Choosing operators to bound an ionization energy: one C=N bond and one C–O π bond of the cation [CH2+]N=C=O

The cation C₂H₂NO⁺ (SMILES [CH2+]N=C=O, with its heavy atoms numbered from the left). Bond lengths in Å: C1–N 1.26; C3–O 1.13. We keep 6 electrons in 6 localized RHF/6-31G orbitals, and freeze the other 22. Filled in the mean field: 1 = σ(C1–N), 2 = π(C3–O), 3 = π(C1–N). Empty: 4 = π*(C1–N), 5 = π*(C3–O), 6 = σ*(C1–N).

Let a_p and b_p remove an up and a down electron from orbital p, and E_pq = a_p†a_q + b_p†b_q. Then H = Σ h_pq E_pq + ½ Σ (pq|rs) (E_pq E_rs − δ_qr E_ps) is defined by these rounded integrals, with h_pq = h_qp and (pq|rs) = (qp|rs) = (rs|pq). Any others are set to zero. That can drop small repulsion integrals, apart from their mean field, which we add to h. With that and the rounding, this H is only a model of the active space. Energies are in millihartree.
h11 = −3714, h22 = −2411, h33 = −2913, h44 = −2323, h55 = −2153, h66 = −2191, h16 = 264, h23 = −54, h24 = 20, h25 = −107, h34 = 240, h35 = 161, h45 = −31
(11|11) = 821, (11|22) = 216, (11|33) = 563, (11|44) = 529, (11|55) = 310, (11|66) = 731, (22|22) = 619, (22|33) = 251, (22|44) = 198, (22|55) = 522, (22|66) = 205, (33|33) = 531, (33|44) = 448, (33|55) = 350, (33|66) = 526, (44|44) = 540, (44|55) = 257, (44|66) = 548, (55|55) = 551, (55|66) = 290, (66|66) = 713
(12|12) = 2, (13|13) = 66, (14|14) = 24, (15|15) = 12, (16|16) = 162, (23|23) = 11, (24|24) = 12, (25|25) = 149, (34|34) = 115, (35|35) = 53, (36|36) = 28, (45|45) = 18, (46|46) = 44, (56|56) = 7
(11|16) = −68, (11|23) = −24, (11|24) = −27, (11|25) = 54, (11|34) = −35, (11|35) = −105, (11|45) = 56, (22|16) = −25, (22|23) = 15, (22|24) = 53, (22|25) = −108, (22|34) = −43, (22|35) = 62, (22|45) = −35, (33|16) = −81, (33|23) = −5, (33|24) = −15, (33|25) = 64, (33|34) = −84, (33|35) = −75, (33|45) = 52, (44|16) = 34, (44|23) = −21, (44|24) = −36, (44|25) = 37, (44|34) = 46, (44|35) = −63, (44|45) = 31, (55|16) = −57, (55|23) = 32, (55|24) = 28, (55|25) = 13, (55|34) = −76, (55|35) = 50, (55|45) = −10, (66|16) = −29, (66|23) = −24, (66|24) = −31, (66|25) = 49, (66|34) = −7, (66|35) = −94, (66|45) = 51
(12|13) = −9, (12|15) = 4, (12|46) = −7, (12|56) = −2, (13|15) = −26, (13|36) = −16, (13|46) = 44, (13|56) = 15, (14|15) = 5, (14|26) = −4, (14|36) = 24, (14|46) = 12, (14|56) = −8, (15|36) = 11, (15|46) = −15, (15|56) = −8, (16|23) = −5, (16|24) = −14, (16|25) = −13, (16|34) = 103, (16|35) = 30, (16|45) = −28, (23|25) = 24, (23|34) = −11, (23|35) = 17, (23|45) = −3, (24|25) = −28, (24|34) = −16, (24|35) = 7, (24|45) = −5, (25|34) = −16, (25|35) = 4, (25|45) = 20, (26|36) = −4, (26|46) = −3, (34|35) = 21, (34|45) = −25, (35|45) = −26, (36|56) = −12, (46|56) = 8

Let E₁ be the lowest energy of this finite-basis H for 6 electrons with total spin 0 (sector 1), and E₂ that for 5 electrons with total spin 1/2 (sector 2), in the same orbitals. To bound E₂ − E₁ we need both energies from both sides. ⟨H⟩ is linear in the moments γ_pq = ⟨E_pq⟩ and Γ(pq|rs) = ⟨E_pq E_rs⟩ − δ_qr γ_ps, the spin-free one- and two-electron reduced density matrices (RDMs). As H is real, we can take the state to be real, with γ_pq = γ_qp and Γ(pq|rs) = Γ(rs|pq) = Γ(qp|sr). Minimizing ⟨H⟩ over all values of the moments that meet a chosen set of necessary conditions is a semidefinite program, and gives a lower bound (the variational 2-RDM method, or bootstrap).

Our operators are the excitations E_pq, the triplet excitations M_pq = √6 b_p†a_q, the singlet pairs S_pq = b_q a_p + b_p a_q, the triplet pairs T_pq = √6 a_q a_p, the hole pairs S† and T†, and c_p = √2 a_p and c†. The square roots only clear fractions. Averaging a state over all directions of its spin leaves γ and Γ unchanged, so we always do so, for trial states too. Then γ and Γ determine the averages of our operators' products. Normal ordering gives
⟨E_pq†E_rs⟩ = δ_pr γ_qs + Γ(qp|rs)
⟨M_pq†M_rs⟩ = 3δ_pr γ_qs − Γ(qp|rs) − 2Γ(qs|rp)
⟨S_pq†S_rs⟩ = Γ(pr|qs) + Γ(ps|qr)
⟨T_pq†T_rs⟩ = Γ(pr|qs) − Γ(ps|qr)
For holes, add 2δ_pq w_rs + 2δ_rs w_pq − δ_ps w_rq − δ_rq w_ps to each Γ(pq|rs), where w = δ − γ.

The N-representability conditions that we impose are:
- Sum rules, two for the number of electrons and one for the total spin: in sector 1, Σ γ_pp = 6, Σ_r Γ(pq|rr) = 5γ_pq and Σ_r Γ(pr|rq) = −γ_pq, and in sector 2, Σ γ_pp = 5, Σ_r Γ(pq|rr) = 4γ_pq and Σ Γ(pq|qp) = −4.
- Box bounds: 0 ≤ γ_pp ≤ 2, 0 ≤ Γ(pp|qq) ≤ 4, and any other γ is within ±1 and Γ within ±2.
- ⟨A†A⟩ ≥ 0 for each single operator A above.
- The square O†O has ⟨O†O⟩ ≥ 0 for every real combination O of the operators in a chosen basis, so that their moment matrix ⟨A†B⟩ is positive semidefinite. It has a block for each type of operator, and the constant 1 counts as type E. Complete blocks give the P (S, T), Q (S†, T†) and G (E, M) conditions.

This H is small enough to diagonalize, so we do that first. To make a trial state for each sector, we take the main kets of its exact lowest state, and optimize and round their amplitudes. Each trial state, which we don't normalize, gives an upper bound. In its kets, pq creates the singlet pair a_p†b_q† + a_q†b_p†, pp creates a_p†b_p†, and a lone p creates a_p†.
ψ₁ = 200|11 22 33⟩ − 30|11 33 55⟩ − 27|11 22 44⟩ + 11|11 22 34⟩ + 10|11 33 45⟩ − 10|22 33 66⟩ − 7|11 23 44⟩ + 7|11 25 33⟩ − 6|11 24 33⟩ − 6|16 22 34⟩ − 5|11 22 55⟩ − 5|11 24 35⟩ − 4|11 22 35⟩ − 4|11 33 44⟩ + 4|11 44 55⟩ + 4|13 22 46⟩ − 3|11 22 66⟩ − 2|11 22 45⟩ − 2|11 34 55⟩ + 2|16 22 44⟩ − 2|22 33 44⟩ + 2|22 44 66⟩ + 2|33 55 66⟩ − |11 25 44⟩ + |11 35 44⟩ − |12 33 46⟩ + |13 22 56⟩ − |13 46 55⟩ − |16 22 35⟩ + |16 24 33⟩ + |16 25 33⟩ + |16 34 55⟩
Its energy is U₁ ≈ −12214.207, and its correlation energy, counted from its first ket, is 71. The orbitals hold 1.99, 1.94, 1.94, 0.06, 0.06 and 0.01 electrons.

ψ₂ = 100|11 22 3⟩ − 81|11 33 2⟩ + 18|11 33 5⟩ − 17|11 55 3⟩ − 11|11 22 4⟩ − 11|11 22 5⟩ − 9|11 35 2⟩ − 7|11 33 4⟩ + 7|11 34 2⟩ + 6|11 55 2⟩ + 5|11 25 3⟩ − 5|22 66 3⟩ + 4|11 45 3⟩ + 4|33 66 2⟩ + 3|11 44 2⟩ + 3|11 55 4⟩ − 3|16 22 4⟩ − 2|11 34 5⟩ + 2|11 45 2⟩ + 2|13 22 6⟩ − 2|16 22 3⟩ + 2|16 34 2⟩ − |11 44 3⟩ − |13 56 2⟩ − |14 26 3⟩ − |16 44 2⟩ + |22 46 1⟩ + |22 66 4⟩ + |23 46 1⟩ − |33 66 5⟩ − |34 66 2⟩ + |55 66 3⟩
Its energy is U₂ ≈ −11455.396, and its correlation energy, counted from the determinant of its most occupied natural orbitals, is 69. The orbitals hold 1.99, 1.53, 1.37, 0.02, 0.08 and 0.01 electrons. We also solve each sector with complete blocks beforehand, and use those bounds and the exact energies to decide when to stop.

Each sector's gap is its U minus its lower bound, a gain is a rise of that bound, and the window on E₂ − E₁ is the sum of the two gaps. We use one basis for both sectors. We start with the operators that come nearest to annihilating ψ₁:
Block E: all but the constant, E11, E22, E33, E41, E42, E43, E51, E52, E53, E61, E62 and E63
Block M: all but M41, M42, M43, M51, M52, M53, M61, M62 and M63
Block S: all but S11, S12, S13, S22, S23 and S33
Block S†: all but S44†, S45†, S46†, S55†, S56† and S66†
Block T: all but T12, T13 and T23
Block T†: all but T45†, T46† and T56†
Block c: c4, c5, c6
Block c†: c1†, c2†, c3†
The bounds are then −14457 and −13847.

At each step we look for single operators or groups of up to three that would rule out either sector's minimizer, and shortlist them by cheap estimates that use the trial states. We try each candidate by solving both sectors again, and keep the one that narrows the window most per operator. Those that we show or work through are picked afterwards: the winner, the best for each sector alone, and a sample that favours the better ones. We give each with the lowest eigenvalue that its block would have at each sector's minimizer. It can gain only where that is negative. Choices are made before rounding, and ties or very near ties are broken arbitrarily. Gains, losses and computed bounds follow from the rounded gaps, so a very small gain or loss shows as zero. Moments, matrix entries, weights and other diagnostics are each rounded from unrounded values, so they can disagree in the last digits, or show as zero when small. Numbers are computed in floating point unless they are called proved. Proved bounds are rounded outwards, and their differences come from the printed numbers. By the minimizer we mean the optimal moments, taken near their analytic centre if they aren't unique.

The dual solution is a certificate: it writes ⟨H⟩ as the bound plus nonnegative terms, such as weighted squares. A term's slack is its value in ψ, so the slacks add up to the gap and show where the bound, or ψ, falls short. In a tight certificate, an operator's square can therefore have a large weight only if the operator nearly annihilates ψ. A certificate's split into squares isn't unique, so squares that we quote in different places can come from different splits.

Step 1. The gaps are 2243 and 2392. We try 21 candidates, and show 7.
The minimizer in sector 2 has Γ(16|16) = −2 (−0.10 in ψ₂; coefficient 162 in ⟨H⟩, counting every term with this moment) and Γ(14|26) = 2 (0.00 in ψ₂; coefficient −8 in ⟨H⟩). For A = M24, B = M61 and C = M16,
⟨A†A⟩ = 3γ44 − 2Γ(22|44) − Γ(24|42) = 0.26
⟨A†B⟩ = −2Γ(14|26) − Γ(16|24) = −6, ⟨B†B⟩ = 3γ11 − 2Γ(11|66) − Γ(16|61) = 5.46
⟨A†C⟩ = −2Γ(12|46) − Γ(16|42) = −0.06, ⟨B†C⟩ = −3Γ(16|16) = 6, ⟨C†C⟩ = 3γ66 − 2Γ(11|66) − Γ(16|61) = 0.38
So O = A + B − 0.9C has ⟨O†O⟩ = −17, against 5.5 in ψ₂.
add | eigenvalue in sector 1 | in sector 2 | gain in sector 1 | in sector 2
E43 | −3.7 | −4.0 | 791 | 822
E61 | −3.6 | −3.6 | 836 | 807
M43 | −10 | −11 | 486 | 505
M61 | −10 | −10 | 519 | 469
S33 | −6.5 | −8.0 | 450 | 507
S44† | −6.2 | −6.9 | 341 | 357
S46† | −4.7 | −5.0 | 221 | 248
We keep E61, which moves an electron from σ(C1–N) to σ*(C1–N). The new certificate in sector 1 has E61 in the square of E34 + 0.79 E16 + 0.62 E61 + 0.34 E44 + …, with weight 165, and its cross terms with E61 supply all of the coefficient 162 of Γ(16|16) in ⟨H⟩.

Step 2. The gaps are 1407 and 1585. We try 19 candidates, and show 5.
Sector 1. Slack in each block or other part of the certificate, leaving out any that rounds to zero: box bounds 1263, E 109, M 11, S 7, S† 14, T 1, T† 2.
Sector 1. The off-diagonal moments that lower the minimizer's energy most, relative to ψ₁, are γ35 = −0.92 (−0.03 in ψ₁; coefficient 322 in ⟨H⟩), Γ(25|25) = −2 (−0.29 in ψ₁; coefficient 149 in ⟨H⟩), Γ(22|35) = −2 (−0.07 in ψ₁; coefficient 124 in ⟨H⟩) and Γ(34|34) = −2 (−0.26 in ψ₁; coefficient 115 in ⟨H⟩).
Sector 2. Terms with most slack, taking at most one from each block: 149(2 + Γ(25|25)) has 269; 115(2 + Γ(34|34)) has 227.
The minimizer in sector 2 has Γ(24|34) = 2 (−0.02 in ψ₂; coefficient −32 in ⟨H⟩) and Γ(25|34) = 2 (0.03 in ψ₂; coefficient −32 in ⟨H⟩). For A = E43, B = E24 and C = E25,
⟨A†A⟩ = γ33 + Γ(34|43) = 0.93
⟨A†B⟩ = Γ(24|34) = 2, ⟨B†B⟩ = γ44 + Γ(24|42) = 0.44
⟨A†C⟩ = Γ(25|34) = 2, ⟨B†C⟩ = γ45 + Γ(24|52) = −0.21, ⟨C†C⟩ = γ55 + Γ(25|52) = 0.65
So O = A − 0.8B − 0.8C has ⟨O†O⟩ = −5.0, against 1.4 in ψ₂.
add | eigenvalue 1 | eigenvalue 2 | gain 1 | gain 2
E41, E51, E63 | −5.7 | −5.9 | 317 | 332
E43 | −3.4 | −3.6 | 473 | 533
M42, M43, M53 | −17 | −18 | 772 | 885
M53 | −10 | −11 | 244 | 303
S55† | −6.7 | −7.3 | 393 | 401
We keep E43, which moves an electron from π(C1–N) to π*(C1–N).

Step 3. The gaps are 934 and 1052. We try 18 candidates, and show 8.
The minimizer in sector 2 has Γ(24|24) = −2 (−0.01 in ψ₂; coefficient 12 in ⟨H⟩), Γ(22|22) = 0.08 and Γ(44|44) = 0.04. For O = S22 + S44,
⟨O†O⟩ = 2Γ(22|22) + 2Γ(44|44) + 4Γ(24|24) = 0.16 + 0.08 − 8.00 = −7.76, against 2.2 in ψ₂.
add | eigenvalue 1 | eigenvalue 2 | gain 1 | gain 2
E41 | −3.3 | −3.3 | 177 | 166
E41, E62, E63 | −5.3 | −5.5 | 292 | 292
E42 | −2.6 | −2.9 | 137 | 137
E51 | −2.7 | −2.9 | 85 | 93
E63 | −3.3 | −3.5 | 205 | 198
M42 | −7.6 | −8.2 | 150 | 158
S22 | −5.4 | −6.9 | 373 | 463
S55† | −6.4 | −7.1 | 393 | 401
We keep S22, which takes a singlet pair from π(C3–O).

Step 4. The gaps are 561 and 589. We try 19 candidates, and show 9.
Sector 2. Slack by part: box bounds 467, E 66, M 16, S 15, S† 18, T 5, T† 2.
The minimizer in sector 2 has Γ(14|26) = 2 (0.00 in ψ₂; coefficient −8 in ⟨H⟩), Γ(14|15) = −2 (0.00 in ψ₂; coefficient 10 in ⟨H⟩), γ11 = 1.93, γ55 = 0.26, γ66 = 0.07, Γ(14|41) = −0.13, Γ(15|51) = −0.25, Γ(15|62) = 0.00 and Γ(26|62) = −0.06. For O = E15 − E26 + E41,
⟨O†O⟩ = [γ55 + Γ(15|51)] + [γ66 + Γ(26|62)] + [γ11 + Γ(14|41)] − 2Γ(15|62) + 2Γ(14|15) − 2Γ(14|26) = 0.01 + 0.01 + 1.80 + 0.00 − 4.00 − 4.00 = −6.18, against 2.0 in ψ₂.
add | eigenvalue 1 | eigenvalue 2 | gain 1 | gain 2
E41 | −3.3 | −3.2 | 176 | 169
E51 | −2.7 | −2.7 | 85 | 85
E63 | −3.3 | −3.5 | 205 | 199
M41 | −7.1 | −6.7 | 155 | 146
M41, M51 | −10 | −10 | 230 | 216
M41, M51, M63 | −12 | −12 | 307 | 298
M51 | −6.8 | −6.7 | 89 | 82
M53 | −7.6 | −8.1 | 169 | 171
S33 | −4.5 | −5.2 | 171 | 173
We keep E63, which moves an electron from π(C1–N) to σ*(C1–N). The new certificate in sector 1 has E63 in the square of E14 + 0.58 E36 + 0.46 E15 + 0.17 E63 + …, with weight 138, and its cross terms with E63 supply all of the coefficient 48 of Γ(14|36) in ⟨H⟩.

Step 5. The gaps are 356 and 390. We try 15 candidates, and show 10.
Sector 1. Slack by part: box bounds 254, E 55, M 6, S 23, S† 14, T 2, T† 2.
Sector 1. Terms with most slack: 53(2 + Γ(35|35)) has 103; 24(2 + Γ(14|14)) has 48; the square of E16 + 0.71 E34 + 0.47 E35 + 0.35 E43 + … with weight 182 has 33.
Sector 1. Off the diagonal, the energy is lowered most by Γ(35|35) = −2 (−0.05 in ψ₁; coefficient 53 in ⟨H⟩), Γ(25|33) = −0.38 (0.11 in ψ₁; coefficient 128 in ⟨H⟩), Γ(33|34) = 0.42 (0.10 in ψ₁; coefficient −168 in ⟨H⟩) and Γ(34|34) = −0.69 (−0.26 in ψ₁; coefficient 115 in ⟨H⟩).
The minimizer in sector 2 has Γ(15|15) = −2 (0.00 in ψ₂; coefficient 12 in ⟨H⟩) and Γ(25|35) = −2 (−0.11 in ψ₂; coefficient 8 in ⟨H⟩). For A = S55†, B = S11† and C = S23†,
⟨A†A⟩ = 4 − 4γ55 + 2Γ(55|55) = 3.17
⟨A†B⟩ = 2Γ(15|15) = −4, ⟨B†B⟩ = 4 − 4γ11 + 2Γ(11|11) = 0.02
⟨A†C⟩ = 2Γ(25|35) = −4, ⟨B†C⟩ = 2Γ(12|13) = 0.01, ⟨C†C⟩ = 2 − γ22 − γ33 + Γ(22|33) + Γ(23|32) = 0.30
So O = A + 0.9B + 0.9C has ⟨O†O⟩ = −11, against 3.4 in ψ₂.
add | eigenvalue 1 | eigenvalue 2 | gain 1 | gain 2
E41 | −2.7 | −2.7 | 86 | 86
E42 | −1.3 | −1.3 | 31 | 24
E53 | −2.7 | −2.9 | 144 | 141
M41 | −6.8 | −6.5 | 81 | 82
M51 | −6.3 | −6.4 | 47 | 45
M53 | −6.5 | −7.0 | 122 | 126
S23 | −3.6 | −3.9 | 39 | 47
S44† | −3.1 | −2.8 | 61 | 55
S45† | −3.8 | −3.6 | 44 | 40
S55† | −5.4 | −5.4 | 162 | 140
We keep S55†, which puts a singlet pair into π*(C3–O). To see why S22† and S55† go together, note that S22†|11 33 55⟩ = S55†|11 22 33⟩. These kets have amplitudes −30 and 200 in ψ₁, so they cancel in S22† + 0.15 S55†. Its square averages to 0.021 in ψ₁, against 0.11 for S22† alone. The new certificate in sector 1 has S55† in the square of S22† + 0.65 S33† − 0.48 S25† + 0.29 S55† + …, with weight 69, and its cross terms with S55† supply all of the coefficient 53 of Γ(35|35) in ⟨H⟩.

Step 6. The gaps are 194.3 and 250.2. We try 16 candidates, and show 8.
Sector 2. Slack by part: box bounds 112, E 85, M 14, S 11, S† 20, T 5, T† 3.
Sector 2. Off the diagonal, the energy is lowered most by γ16 = −0.24 (−0.03 in ψ₂; coefficient 528 in ⟨H⟩), Γ(16|16) = −0.46 (−0.10 in ψ₂; coefficient 162 in ⟨H⟩) and Γ(11|35) = 0.38 (0.11 in ψ₂; coefficient −210 in ⟨H⟩).
The minimizer in sector 2 has Γ(14|26) = 2 (0.00 in ψ₂; coefficient −8 in ⟨H⟩), Γ(14|15) = −2 (0.00 in ψ₂; coefficient 10 in ⟨H⟩), γ11 = 1.91, γ55 = 0.32, γ66 = 0.09, Γ(14|41) = −0.13, Γ(15|51) = −0.31, Γ(15|62) = 0.00 and Γ(26|62) = −0.08. For O = E15 − E26 + E41,
⟨O†O⟩ = [γ55 + Γ(15|51)] + [γ66 + Γ(26|62)] + [γ11 + Γ(14|41)] − 2Γ(15|62) + 2Γ(14|15) − 2Γ(14|26) = 0.01 + 0.01 + 1.78 + 0.00 − 4.00 − 4.00 = −6.20, against 2.0 in ψ₂.
add | eigenvalue 1 | eigenvalue 2 | gain 1 | gain 2
E41 | −2.7 | −2.7 | 87.0 | 86.2
E42 | −1.3 | −1.4 | 29.8 | 26.4
E53 | −1.3 | −1.5 | 36.0 | 38.7
M41 | −6.7 | −6.6 | 80.7 | 81.5
M51 | −3.9 | −4.1 | 21.5 | 20.2
M61 | −2.3 | −2.5 | 19.9 | 25.8
S11 | −4.0 | −4.2 | 68.4 | 74.5
S45† | −3.7 | −3.6 | 46.3 | 41.4
We keep E41, which moves an electron from σ(C1–N) to π*(C1–N). The new certificate in sector 1 has E41 in the square of E36 + 0.9 E14 + 0.38 E15 + 0.13 E41 + …, with weight 101, and its cross terms with E41 supply all of the coefficient 24 of Γ(14|14) in ⟨H⟩.

Step 7. The gaps are 107.3 and 164.0. We try 18 candidates, and show 7.
Sector 2. Terms with most slack: the square of E16 + 0.65 E34 + 0.41 E66 + 0.37 E61 + … with weight 198 has 56; 14(2 + Γ(24|35)) has 28.
The minimizer in sector 2 has Γ(24|35) = −2 (−0.01 in ψ₂; coefficient 14 in ⟨H⟩). For A = S23† and B = S45†,
⟨A†A⟩ = 2 − γ22 − γ33 + Γ(22|33) + Γ(23|32) = 0.40
⟨A†B⟩ = Γ(24|35) + Γ(25|34) = −2.00, ⟨B†B⟩ = 2 − γ44 − γ55 + Γ(44|55) + Γ(45|54) = 1.71
So O = A + 0.7B has ⟨O†O⟩ = −1.6, against 1.0 in ψ₂.
add | eigenvalue 1 | eigenvalue 2 | gain 1 | gain 2
1 | −0.12 | −0.17 | 3.8 | 10.3
E22 | −0.16 | −0.42 | 5.4 | 21.5
E53 | −1.3 | −1.5 | 34.7 | 39.4
M53 | −1.0 | −1.5 | 20.1 | 23.6
S13 | −0.15 | −0.17 | 4.6 | 3.7
S45† | −1.3 | −1.2 | 26.8 | 22.1
T45† | −0.58 | −0.41 | 12.3 | 4.9
We keep E53, which moves an electron from π(C1–N) to π*(C3–O).

Step 8. The gaps are 72.6 and 124.6. We try 17 candidates, and show 9.
The minimizer in sector 2 has Γ(34|34) = −0.37 (−0.03 in ψ₂; coefficient 115 in ⟨H⟩), Γ(33|35) = 0.40 (0.12 in ψ₂; coefficient −150 in ⟨H⟩), Γ(33|33) = 0.64, Γ(33|55) = 0.30, Γ(34|54) = 0.02, Γ(35|53) = −0.11 and Γ(44|44) = 0.03. For O = S44 − 0.9 S35 + 0.8 S33,
⟨O†O⟩ = 2Γ(44|44) + 0.81[Γ(33|55) + Γ(35|53)] + 1.28Γ(33|33) − 3.6Γ(34|54) + 3.2Γ(34|34) − 2.88Γ(33|35) = 0.06 + 0.15 + 0.82 − 0.07 − 1.18 − 1.15 = −1.37, against 0.61 in ψ₂.
add | eigenvalue 1 | eigenvalue 2 | gain 1 | gain 2
E11 | −0.11 | −0.23 | 4.3 | 13.6
E22 | −0.12 | −0.39 | 4.4 | 21.6
E22, E33 | −0.18 | −0.62 | 17.4 | 59.5
M42, M43 | −0.63 | −0.44 | 8.3 | 8.9
M42, M43, M52 | −0.85 | −0.47 | 12.5 | 9.6
M53 | −0.15 | −0.20 | 2.5 | 1.8
M61 | −0.16 | −0.27 | 4.3 | 5.7
S33 | −0.44 | −0.72 | 14.1 | 24.7
S66† | −0.080 | −0.25 | 6.2 | 9.4
We keep S33, which takes a singlet pair from π(C1–N).

Step 9. The gaps are 58.5 and 99.9. We try 22 candidates, and show 7.
Sector 1. Slack by part: E 35, M 4, S 8, S† 8, T 2, T† 2.
Sector 1. Off the diagonal, the energy is lowered most by Γ(16|16) = −0.29 (−0.10 in ψ₁; coefficient 162 in ⟨H⟩), Γ(16|33) = 0.14 (−0.01 in ψ₁; coefficient −162 in ⟨H⟩), Γ(11|35) = 0.02 (−0.07 in ψ₁; coefficient −210 in ⟨H⟩) and Γ(22|34) = 0.37 (0.17 in ψ₁; coefficient −86 in ⟨H⟩).
The minimizer in sector 2 has Γ(16|22) = −0.52 (−0.05 in ψ₂; coefficient −50 in ⟨H⟩), Γ(16|16) = −0.39 (−0.10 in ψ₂; coefficient 162 in ⟨H⟩), γ11 = 1.92, γ22 = 1.30, γ66 = 0.08, Γ(16|61) = 0.04 and Γ(22|22) = 0.67. For O = E16 + 0.3 E22 + 0.3 E61,
⟨O†O⟩ = [γ66 + Γ(16|61)] + 0.09[γ22 + Γ(22|22)] + 0.09[γ11 + Γ(16|61)] + 0.78Γ(16|22) + 0.6Γ(16|16) = 0.120 + 0.177 + 0.176 − 0.406 − 0.234 = −0.167, against 0.33 in ψ₂.
add | eigenvalue 1 | eigenvalue 2 | gain 1 | gain 2
E11 | −0.049 | −0.25 | 2.5 | 17.2
E22 | −0.061 | −0.39 | 2.5 | 21.9
E52 | −0.13 | −0.16 | 2.8 | 2.3
S11 | −0.093 | −0.22 | 5.3 | 6.5
S44† | −0.13 | −0.12 | 2.5 | 2.8
S46† | −0.090 | −0.10 | 3.7 | 5.1
S66† | −0.085 | −0.21 | 6.3 | 7.1
We keep E22, which counts the electrons in π(C3–O). The new certificate in sector 2 has E22 in the square of E16 + 0.49 E34 + 0.35 E35 + 0.2 E22 + …, with weight 127.

Step 10. The gaps are 56.0 and 78.0. We try 20 candidates, and show 5.
Sector 2. Terms with most slack: the square of E16 + 0.43 E34 + 0.23 E61 + 0.21 E43 + … with weight 346 has 26.
The minimizer in sector 2 has Γ(16|16) = −0.36 (−0.10 in ψ₂; coefficient 162 in ⟨H⟩), γ11 = 1.94, γ66 = 0.059, Γ(11|66) = 0.037 and Γ(16|61) = 0.04. For O = M16 − 0.2 M61,
⟨O†O⟩ = [3γ66 − 2Γ(11|66) − Γ(16|61)] + 0.04[3γ11 − 2Γ(11|66) − Γ(16|61)] + 1.2Γ(16|16) = 0.063 + 0.228 − 0.432 = −0.141, against 0.14 in ψ₂.
add | eigenvalue 1 | eigenvalue 2 | gain 1 | gain 2
1 | −0.065 | −0.13 | 19.6 | 31.5
E11 | −0.13 | −0.27 | 21.1 | 35.5
M42, M43, M61 | −0.30 | −0.45 | 8.5 | 8.5
M61 | −0.16 | −0.22 | 4.9 | 3.3
T45† | −0.063 | −0.0034 | 1.2 | 0.1
We keep E11, which counts the electrons in σ(C1–N). The sum E11 + E66 counts the electrons in σ(C1–N) and σ*(C1–N) together, and that number fluctuates much less than its parts: its variance is 0 in ψ₂, against 0.014 for E11 alone. The new certificate in sector 2 has E11 in the square of E22 − 0.88 E11 + 0.8 E55 − 0.68 E66 + 0.5 E35 + 0.17 E53 + …, with weight 112, and its cross terms with E11 supply −131 of the coefficient −210 of Γ(11|35) in ⟨H⟩.

Step 11. The gaps are 34.9 and 42.5. We try 21 candidates, and show 7.
Sector 1. Terms with most slack: the square of E16 + 0.41 E34 − 0.24 E24 − 0.22 E25 + … with weight 403 has 10; the square of S11† + 0.74 S22† − 0.67 S34† + 0.62 S33† + … with weight 38 has 2.4.
Sector 1. Off the diagonal, the energy is lowered most by Γ(16|16) = −0.22 (−0.10 in ψ₁; coefficient 162 in ⟨H⟩), γ34 = 0.060 (0.089 in ψ₁; coefficient 480 in ⟨H⟩), Γ(11|35) = −0.03 (−0.07 in ψ₁; coefficient −210 in ⟨H⟩) and Γ(25|34) = 0.27 (0.05 in ψ₁; coefficient −32 in ⟨H⟩).
The minimizer in sector 1 has Γ(16|16) = −0.22 (−0.10 in ψ₁; coefficient 162 in ⟨H⟩), Γ(11|66) = 0.021 (0.009 in ψ₁), γ11 = 1.98, γ66 = 0.022 and Γ(16|61) = 0.020. For O = M16 − 0.1 M61,
⟨O†O⟩ = [3γ66 − 2Γ(11|66) − Γ(16|61)] + 0.01[3γ11 − 2Γ(11|66) − Γ(16|61)] + 0.6Γ(16|16) = 0.004 + 0.059 − 0.132 = −0.069, against 0.018 in ψ₁.
add | eigenvalue 1 | eigenvalue 2 | gain 1 | gain 2
M41 | −0.068 | −0.057 | 1.5 | 0.8
M42, M43 | −0.10 | −0.13 | 3.1 | 3.3
M43, M53, M61 | −0.24 | −0.20 | 12.1 | 9.4
M61 | −0.11 | −0.11 | 7.3 | 5.9
M63 | −0.040 | −0.025 | 1.0 | 0.8
S23 | −0.0046 | −0.25 | 0.0 | 3.4
S44† | −0.054 | −0.038 | 1.2 | 1.3
We keep M61, which moves an electron from σ(C1–N) to σ*(C1–N) and flips its spin. Note that M16|22 33 66⟩ = −M61|11 22 33⟩. These kets have amplitudes −10 and 200 in ψ₁, so they cancel in M16 − 0.05 M61. Its square averages to 0.0031 in ψ₁, against 0.018 for M16 alone. The new certificate in sector 1 has M61 in the square of M16 + 0.17 M34 + 0.16 M33 − 0.08 M61 + …, with weight 130, and its cross terms with M61 supply 61 of the coefficient 162 of Γ(16|16) in ⟨H⟩.

Step 12. The gaps are 27.55 and 36.6. We try 22 candidates, and show 7.
The minimizer in sector 2 has Γ(16|24) = 0.21 (−0.01 in ψ₂; coefficient −28 in ⟨H⟩). For A = E16, B = E42 and C = E43,
⟨A†A⟩ = γ66 + Γ(16|61) = 0.025
⟨A†B⟩ = Γ(16|24) = 0.207, ⟨B†B⟩ = γ22 + Γ(24|42) = 1.49
⟨A†C⟩ = Γ(16|34) = −0.13, ⟨B†C⟩ = γ23 + Γ(24|43) = 0.43, ⟨C†C⟩ = γ33 + Γ(34|43) = 1.35
So O = A − 0.2B + 0.1C has ⟨O†O⟩ = −0.028, against 0.056 in ψ₂.
add | eigenvalue 1 | eigenvalue 2 | gain 1 | gain 2
E42 | −0.036 | −0.064 | 1.62 | 3.4
E52 | −0.075 | −0.077 | 2.33 | 4.1
M41 | −0.053 | −0.068 | 1.42 | 1.6
M42, M43 | −0.11 | −0.12 | 3.32 | 3.7
M43 | −0.091 | −0.063 | 2.71 | 2.5
S13 | −0.049 | −0.048 | 2.85 | 2.7
S23 | −0.019 | −0.27 | 0.13 | 3.8
We keep E52, which moves an electron from π(C3–O) to π*(C3–O). The new certificate in sector 2 has E52 in the square of E22 − 0.65 E11 − 0.6 E23 + 0.45 E16 − 0.25 E52 + …, with weight 60, and its cross terms with E52 supply −13 of the coefficient −26 of Γ(16|25) in ⟨H⟩.

Step 13. The gaps are 25.22 and 32.5. We try 21 candidates, and show 7.
Sector 1. Terms with most slack: the square of E16 + 0.68 E34 − 0.6 E24 − 0.29 E25 + … with weight 150 has 5; the square of M55 − 0.73 M16 − 0.63 M45 + 0.33 M22 + … with weight 53 has 2.5; the square of S34† − 0.99 S22† − 0.9 S11† − 0.85 S33† + … with weight 23 has 2.2.
Sector 1. Off the diagonal, the energy is lowered most by γ34 = 0.068 (0.089 in ψ₁; coefficient 480 in ⟨H⟩), Γ(11|24) = 0.06 (−0.09 in ψ₁; coefficient −54 in ⟨H⟩), Γ(16|34) = −0.19 (−0.15 in ψ₁; coefficient 206 in ⟨H⟩) and Γ(16|24) = 0.21 (0.03 in ψ₁; coefficient −28 in ⟨H⟩).
Sector 2. Slack by part: E 20.0, M 4.0, S 3.4, S† 3.1, T 2.0.
Sector 2. Terms with most slack: the square of E16 + 0.46 E34 − 0.4 E24 + 0.29 E44 + … with weight 287 has 9; the square of M35 − 0.99 M25 − 0.94 M11 + 0.9 M16 + … with weight 11 has 1.8.
Sector 2. Off the diagonal, the energy is lowered most by Γ(16|34) = −0.14 (−0.08 in ψ₂; coefficient 206 in ⟨H⟩), Γ(34|34) = −0.09 (−0.03 in ψ₂; coefficient 115 in ⟨H⟩) and Γ(16|24) = 0.24 (−0.01 in ψ₂; coefficient −28 in ⟨H⟩).
The minimizer in sector 2 has Γ(16|24) = 0.24 (−0.01 in ψ₂; coefficient −28 in ⟨H⟩). For A = E16, B = E42 and C = E43,
⟨A†A⟩ = γ66 + Γ(16|61) = 0.027
⟨A†B⟩ = Γ(16|24) = 0.24, ⟨B†B⟩ = γ22 + Γ(24|42) = 1.48
⟨A†C⟩ = Γ(16|34) = −0.14, ⟨B†C⟩ = γ23 + Γ(24|43) = 0.42, ⟨C†C⟩ = γ33 + Γ(34|43) = 1.36
So O = A − 0.2B + 0.2C has ⟨O†O⟩ = −0.045, against 0.064 in ψ₂.
add | eigenvalue 1 | eigenvalue 2 | gain 1 | gain 2
E42 | −0.058 | −0.087 | 4.16 | 6.4
M41 | −0.073 | −0.080 | 2.54 | 2.2
M43, M52, M53 | −0.28 | −0.13 | 6.29 | 5.2
M53 | −0.040 | −0.060 | 1.23 | 1.4
S23 | −0.060 | −0.34 | 1.21 | 4.8
S45† | −0.041 | −0.021 | 1.99 | 1.0
S66† | −0.020 | −0.017 | 0.84 | 0.7
We keep E42, which moves an electron from π(C3–O) to π*(C1–N).

Step 14. The gaps are 21.06 and 26.07. We try 20 candidates, and show 9.
The minimizer in sector 2 has Γ(25|35) = −0.197 (−0.11 in ψ₂; coefficient 8 in ⟨H⟩), Γ(24|34) = 0.07 (−0.02 in ψ₂; coefficient −32 in ⟨H⟩), Γ(22|33) = 1.87, Γ(23|32) = −0.94, Γ(44|44) = 0.02, Γ(45|45) = 0.013 and Γ(55|55) = 0.057. For O = S55 − 0.7 S44 + 0.5 S23,
⟨O†O⟩ = 2Γ(55|55) + 0.98Γ(44|44) + 0.25[Γ(22|33) + Γ(23|32)] − 2.8Γ(45|45) + 2Γ(25|35) − 1.4Γ(24|34) = 0.114 + 0.020 + 0.233 − 0.036 − 0.394 − 0.098 = −0.161, against 0.10 in ψ₂.
add | eigenvalue 1 | eigenvalue 2 | gain 1 | gain 2
1 | −0.0055 | −0.0063 | 1.82 | 2.49
E51 | −0.010 | −0.011 | 0.47 | 0.79
M43 | −0.12 | −0.048 | 3.51 | 2.23
M43, M52 | −0.20 | −0.093 | 4.03 | 3.22
M51 | −0.017 | −0.014 | 0.45 | 0.24
M52 | −0.045 | −0.065 | 0.27 | 0.98
S23 | −0.054 | −0.23 | 1.34 | 3.62
S44† | −0.069 | −0.028 | 1.79 | 1.04
S66† | −0.017 | −0.016 | 0.74 | 0.73
We keep M43, which moves an electron from π(C1–N) to π*(C1–N) and flips its spin. Note that M34|11 22 44⟩ = −M43|11 22 33⟩. These kets have amplitudes −27 and 200 in ψ₁, so they cancel in M34 − 0.14 M43. Its square averages to 0.015 in ψ₁, against 0.12 for M34 alone.

Step 15. The gaps are 17.55 and 23.84. We try 20 candidates, and show 11.
Sector 1. Slack by part: E 8.1, M 3.9, S 1.7, S† 3.1, T 0.6, T† 0.2.
Sector 1. Terms with most slack: the square of E15 + 0.89 E14 + 0.66 E36 − 0.54 E26 + … with weight 65 has 2.0; the square of M55 − 0.64 M45 + 0.41 M22 + 0.33 M33 + … with weight 54 has 1.8.
Sector 2. Terms with most slack: the square of E16 + 0.37 E34 + 0.21 E44 + 0.16 E43 + … with weight 474 has 3.8; the square of T25 + 0.29 T35 + 0.24 T34 − 0.14 T24 + … with weight 30 has 1.6.
The minimizer in sector 1 has Γ(14|14) = −0.118 (−0.02 in ψ₁; coefficient 24 in ⟨H⟩), Γ(33|33) = 1.899 (1.925 in ψ₁), γ11 = 1.980, γ33 = 1.932, γ44 = 0.08, Γ(11|11) = 1.966, Γ(13|13) = 0.000, Γ(34|34) = −0.275 and Γ(44|44) = 0.05. For O = S33† + 0.9 S11† + 0.2 S44†,
⟨O†O⟩ = [4 − 4γ33 + 2Γ(33|33)] + 0.81[4 − 4γ11 + 2Γ(11|11)] + 0.04[4 − 4γ44 + 2Γ(44|44)] + 3.6Γ(13|13) + 0.8Γ(34|34) + 0.72Γ(14|14) = 0.070 + 0.010 + 0.151 + 0.000 − 0.220 − 0.085 = −0.074, against 0.030 in ψ₁.
add | eigenvalue 1 | eigenvalue 2 | gain 1 | gain 2
E51 | −0.014 | −0.011 | 0.82 | 0.84
M41, M63 | −0.065 | −0.069 | 2.12 | 2.14
M42, M52, M53 | −0.13 | −0.11 | 3.32 | 3.27
M53 | −0.039 | −0.045 | 1.72 | 0.89
S11 | −0.035 | −0.049 | 1.56 | 2.54
S11, S23 | −0.061 | −0.25 | 2.42 | 5.54
S23 | −0.039 | −0.24 | 0.92 | 3.29
S44† | −0.069 | −0.035 | 2.16 | 1.41
S44†, S45†, S66† | −0.091 | −0.063 | 5.41 | 3.69
S45† | −0.040 | −0.027 | 1.68 | 1.19
S66† | −0.022 | −0.019 | 0.90 | 0.83
We keep S23, which takes a singlet pair from π(C3–O) and π(C1–N). Note that S23|11 22 3⟩ = −0.5 S33|11 33 2⟩. These kets have amplitudes 100 and −81 in ψ₂, so they cancel in S23 − 0.62 S33. Its square averages to 0.38 in ψ₂, against 0.92 for S23 alone. The new certificate in sector 2 has S23 in the square of S35 + S25 − 0.49 S44 + 0.31 S23 − 0.27 S33 + …, with weight 53, and its cross terms with S23 supply all of the coefficient −32 of Γ(24|34) in ⟨H⟩.

Step 16. The gaps are 16.63 and 20.55. We try 20 candidates, and show 9.
Sector 2. Off the diagonal, the energy is lowered most by Γ(16|34) = −0.13 (−0.08 in ψ₂; coefficient 206 in ⟨H⟩), Γ(11|35) = 0.138 (0.107 in ψ₂; coefficient −210 in ⟨H⟩), Γ(25|25) = −0.23 (−0.19 in ψ₂; coefficient 149 in ⟨H⟩) and Γ(16|16) = −0.130 (−0.098 in ψ₂; coefficient 162 in ⟨H⟩).
The minimizer in sector 2 has Γ(14|14) = −0.13 (0.00 in ψ₂; coefficient 24 in ⟨H⟩), Γ(11|11) = 1.97, Γ(16|16) = −0.13, Γ(44|44) = 0.005, Γ(46|46) = 0.000 and Γ(66|66) = 0.007. For O = S44 + 0.9 S66 + 0.1 S11,
⟨O†O⟩ = 2Γ(44|44) + 1.62Γ(66|66) + 0.02Γ(11|11) + 3.6Γ(46|46) + 0.4Γ(14|14) + 0.36Γ(16|16) = 0.010 + 0.011 + 0.039 + 0.000 − 0.052 − 0.047 = −0.039, against 0.015 in ψ₂.
add | eigenvalue 1 | eigenvalue 2 | gain 1 | gain 2
E62 | −0.0066 | −0.0078 | 0.29 | 0.29
M42 | −0.018 | −0.017 | 0.46 | 0.56
M42, M52, M53 | −0.11 | −0.093 | 3.70 | 3.91
M51 | −0.021 | −0.012 | 0.65 | 0.10
M52 | −0.068 | −0.049 | 0.43 | 1.12
M53 | −0.043 | −0.036 | 2.22 | 1.04
S11 | −0.034 | −0.045 | 1.50 | 2.25
S13 | −0.026 | −0.022 | 0.89 | 1.16
S44† | −0.058 | −0.022 | 2.10 | 1.00
We keep S11, which takes a singlet pair from σ(C1–N).

Step 17. The gaps are 15.13 and 18.30. We try 21 candidates, and show 8.
The minimizer in sector 1 has Γ(15|36) = −0.16 (0.00 in ψ₁; coefficient 22 in ⟨H⟩), Γ(56|65) = −0.011 (0.000 in ψ₁; coefficient 7 in ⟨H⟩), Γ(11|33) = 3.84, Γ(13|31) = −1.91, Γ(16|35) = −0.06 and Γ(55|66) = 0.018. For O = S56 + 0.1 S13,
⟨O†O⟩ = [Γ(55|66) + Γ(56|65)] + 0.01[Γ(11|33) + Γ(13|31)] + 0.2[Γ(15|36) + Γ(16|35)] = 0.0070 + 0.0193 − 0.0440 = −0.0177, against 0.014 in ψ₁.
add | eigenvalue 1 | eigenvalue 2 | gain 1 | gain 2
E33 | −0.022 | −0.024 | 1.45 | 1.97
M42, M52 | −0.10 | −0.11 | 1.81 | 3.22
M42, M52, M53 | −0.12 | −0.13 | 4.13 | 4.46
M53 | −0.047 | −0.040 | 2.39 | 1.16
M63 | −0.019 | −0.020 | 0.55 | 0.45
S13 | −0.029 | −0.026 | 1.72 | 1.61
S44† | −0.041 | −0.0077 | 1.41 | 0.40
S46† | −0.011 | −0.011 | 0.20 | 0.25
We keep M53, which moves an electron from π(C1–N) to π*(C3–O) and flips its spin.

Step 18. The gaps are 12.74 and 17.14. We try 18 candidates, and show 5.
Sector 1. Terms with most slack: the square of M55 + 0.55 M22 − 0.5 M45 + 0.38 M33 + … with weight 79 has 1.5; the square of E16 + 0.35 E34 − 0.3 E11 + 0.29 E22 + … with weight 415 has 1.4.
The minimizer in sector 2 has Γ(14|26) = 0.13 (0.00 in ψ₂; coefficient −8 in ⟨H⟩). For A = T46, B = T26 and C = T12,
⟨A†A⟩ = Γ(44|66) − Γ(46|64) = 0.0058
⟨A†B⟩ = Γ(24|66) − Γ(26|64) = −0.0032, ⟨B†B⟩ = Γ(22|66) − Γ(26|62) = 0.0122
⟨A†C⟩ = Γ(14|26) − Γ(16|24) = 0.147, ⟨B†C⟩ = Γ(12|26) − Γ(16|22) = 0.077, ⟨C†C⟩ = Γ(11|22) − Γ(12|21) = 4.54
So O = A + 0.5B − 0.04C has ⟨O†O⟩ = −0.0019, against 0.011 in ψ₂.
add | eigenvalue 1 | eigenvalue 2 | gain 1 | gain 2
1 | −0.0042 | −0.0059 | 1.51 | 2.12
E33 | −0.023 | −0.025 | 1.51 | 2.12
E62 | −0.0093 | −0.016 | 0.40 | 0.52
M62 | −0.0042 | −0.0048 | 0.10 | 0.13
T12 | 0 | −0.0045 | 0.00 | 0.12
We keep the constant.

Step 19. The gaps are 11.23 and 15.02. We try 16 candidates, and show 7.
The minimizer in sector 1 has Γ(12|13) = 0.006 (−0.001 in ψ₁; coefficient −18 in ⟨H⟩) and Γ(16|16) = −0.114 (−0.098 in ψ₁; coefficient 162 in ⟨H⟩). For A = S11†, B = S23† and C = S66†,
⟨A†A⟩ = 4 − 4γ11 + 2Γ(11|11) = 0.0127
⟨A†B⟩ = 2Γ(12|13) = 0.013, ⟨B†B⟩ = 2 − γ22 − γ33 + Γ(22|33) + Γ(23|32) = 0.039
⟨A†C⟩ = 2Γ(16|16) = −0.229, ⟨B†C⟩ = 2Γ(26|36) = 0.04, ⟨C†C⟩ = 4 − 4γ66 + 2Γ(66|66) = 3.95
So O = A − 0.3B + 0.06C has ⟨O†O⟩ = −0.0063, against 0.0025 in ψ₁.
add | eigenvalue 1 | eigenvalue 2 | gain 1 | gain 2
E51 | −0.0041 | −0.0036 | 0.18 | 0.43
E62 | −0.0060 | −0.011 | 0.23 | 0.48
M42 | −0.023 | −0.021 | 0.64 | 0.68
M42, M52 | −0.10 | −0.047 | 1.75 | 2.93
M63 | −0.011 | −0.010 | 0.13 | 0.14
S45† | −0.026 | −0.017 | 0.90 | 0.81
S66† | −0.015 | −0.013 | 0.64 | 0.64
We keep M42 and M52.

Step 20. The gaps are 9.48 and 12.09. We try 20 candidates, and show 10.
Sector 2. Off the diagonal, the energy is lowered most by Γ(16|34) = −0.11 (−0.08 in ψ₂; coefficient 206 in ⟨H⟩), Γ(25|25) = −0.222 (−0.192 in ψ₂; coefficient 149 in ⟨H⟩) and Γ(34|34) = −0.052 (−0.027 in ψ₂; coefficient 115 in ⟨H⟩).
The minimizer in sector 2 has Γ(13|15) = 0.05 (0.00 in ψ₂; coefficient −52 in ⟨H⟩). For A = S11†, B = S35† and C = S66†,
⟨A†A⟩ = 4 − 4γ11 + 2Γ(11|11) = 0.0220
⟨A†B⟩ = 2Γ(13|15) = 0.095, ⟨B†B⟩ = 2 − γ33 − γ55 + Γ(33|55) + Γ(35|53) = 0.60
⟨A†C⟩ = 2Γ(16|16) = −0.230, ⟨B†C⟩ = 2Γ(36|56) = −0.02, ⟨C†C⟩ = 4 − 4γ66 + 2Γ(66|66) = 3.96
So O = A − 0.15B + 0.06C has ⟨O†O⟩ = −0.0060, against 0.015 in ψ₂.
add | eigenvalue 1 | eigenvalue 2 | gain 1 | gain 2
E62 | −0.00028 | −0.0016 | 0.03 | 0.05
M41 | −0.010 | −0.0095 | 0.10 | 0.10
M41, M51, M63 | −0.043 | −0.022 | 1.00 | 0.27
M51 | −0.0063 | −0.0039 | 0.04 | 0.01
M51, M63 | −0.025 | −0.012 | 0.29 | 0.11
M62 | −0.000004 | −0.00065 | 0.00 | 0.00
S13 | −0.011 | −0.0084 | 0.33 | 0.35
S44† | −0.032 | −0.0073 | 0.94 | 0.33
S45†, S66† | −0.031 | −0.026 | 1.24 | 1.22
S66† | −0.014 | −0.013 | 0.65 | 0.76
We keep S66†, which puts a singlet pair into σ*(C1–N). Note that S11†|22 66 3⟩ = S66†|11 22 3⟩. These kets have amplitudes −5 and 100 in ψ₂, so they cancel in S11† + 0.05 S66†. Its square averages to 0.00057 in ψ₂, against 0.010 for S11† alone. The new certificate in sector 2 has S66† in the square of S11† + 0.33 S33† − 0.16 S35† + 0.06 S66† + …, with weight 66, and its cross terms with S66† supply 5.1 of the coefficient 28 of Γ(36|36) in ⟨H⟩.

Step 21. The gaps are 8.83 and 11.33. We try 20 candidates, and show 8.
The minimizer in sector 2 has Γ(13|15) = 0.035 (0.000 in ψ₂; coefficient −52 in ⟨H⟩) and Γ(14|15) = −0.05 (0.00 in ψ₂; coefficient 10 in ⟨H⟩). For A = S11†, B = S35†, C = S45† and D = S66†,
⟨A†A⟩ = 4 − 4γ11 + 2Γ(11|11) = 0.0230
⟨A†B⟩ = 2Γ(13|15) = 0.070, ⟨B†B⟩ = 2 − γ33 − γ55 + Γ(33|55) + Γ(35|53) = 0.60
⟨A†C⟩ = 2Γ(14|15) = −0.101, ⟨B†C⟩ = −γ34 + Γ(34|55) + Γ(35|54) = 0.11, ⟨C†C⟩ = 2 − γ44 − γ55 + Γ(44|55) + Γ(45|54) = 1.90
⟨A†D⟩ = 2Γ(16|16) = −0.213, ⟨B†D⟩ = 2Γ(36|56) = −0.01, ⟨C†D⟩ = 2Γ(46|56) = 0.01, ⟨D†D⟩ = 4 − 4γ66 + 2Γ(66|66) = 3.96
So O = A − 0.1B + 0.06C + 0.05D has ⟨O†O⟩ = −0.0028, against 0.012 in ψ₂.
add | eigenvalue 1 | eigenvalue 2 | gain 1 | gain 2
E51 | −0.0045 | −0.0037 | 0.30 | 0.38
M41 | −0.011 | −0.011 | 0.15 | 0.11
M41, M51 | −0.018 | −0.015 | 0.28 | 0.14
M41, M51, M63 | −0.036 | −0.023 | 0.78 | 0.29
M41, M63 | −0.024 | −0.017 | 0.49 | 0.22
S12 | 0 | −0.00044 | 0.00 | 0.01
S44† | −0.034 | −0.0079 | 1.01 | 0.38
S45† | −0.026 | −0.017 | 0.59 | 0.46
We keep S44†, which puts a singlet pair into π*(C1–N). The new certificate in sector 1 has S44† in the square of S11† + 0.79 S33† − 0.27 S34† + 0.1 S44† + …, with weight 37, and its cross terms with S44† supply 14 of the coefficient 24 of Γ(14|14) in ⟨H⟩.

With 22 operators added, the gaps are 7.82 and 10.95. We stop here, because little is left to gain in this way. Complete blocks would leave 6.60 and 9.69. This is what each of the earlier choices is now worth:
operators | loss in sector 1 if removed | in sector 2
E61 | 16.08 | 11.34
E43 | 67.7 | 50.2
S22 | 1.07 | 1.12
E63 | 0.63 | 0.15
S55† | 1.83 | 1.32
E41 | 0.27 | 0.26
E53 | 6.84 | 8.97
S33 | 2.45 | 7.80
E22 | 10.84 | 19.1
E11 | 2.31 | 5.73
M61 | 3.57 | 3.00
E52 | 7.29 | 8.68
E42 | 4.61 | 4.84
M43 | 5.10 | 3.13
S23 | 0.87 | 2.71
S11 | 0.91 | 1.54
M53 | 1.96 | 1.42
1 | 1.02 | 1.60
M42, M52 | 1.82 | 3.12
S66† | 0.72 | 0.81

The sum-of-squares certificate for the conditions that we chose, rounded to rational numbers and verified in exact arithmetic, proves E₁ ≥ −12222.04. These are some of its main squares:
weight | operator | slack
658 | E16 + 0.2 E34 + 0.13 E66 − 0.32 + … | 0.7
199 | E22 + 0.91 E55 + 0.47 E35 − 1.17 + … | 0.7
77 | S55 − 0.38 S45 + 0.18 S22 + 0.12 S35 + … | 0.5
56 | M25 − 0.18 M24 + 0.17 M35 − 0.17 M52 + … | 0.4
Since E16 puts an electron into the nearly full σ(C1–N), it nearly annihilates ψ₁, and its square averages to only 0.019 there.

The sum-of-squares certificate for the conditions that we chose, rounded to rational numbers and verified in exact arithmetic, proves E₂ ≥ −11466.35. These are some of its main squares:
weight | operator | slack
685 | E16 + 0.18 E34 + 0.16 E44 − 0.26 + … | 1.7
225 | E22 + 0.69 E55 − 0.47 E11 − 0.68 + … | 1.1
63 | M25 + 0.6 M35 − 0.17 M52 − 0.16 M32 + … | 1.0
32 | S55 + 0.59 S35 + 0.51 S24 + 0.28 S22 + … | 0.2

With the trial states, we have proved −12222.04 ≤ E₁ ≤ −12214.20 and −11466.35 ≤ E₂ ≤ −11455.39, and so 747.85 ≤ E₂ − E₁ ≤ 766.65. In particular, sector 1 is the lower. This holds for this rounded H, and is not a bound for the real molecule. Our earlier diagonalization gave E₂ − E₁ ≈ 757.26.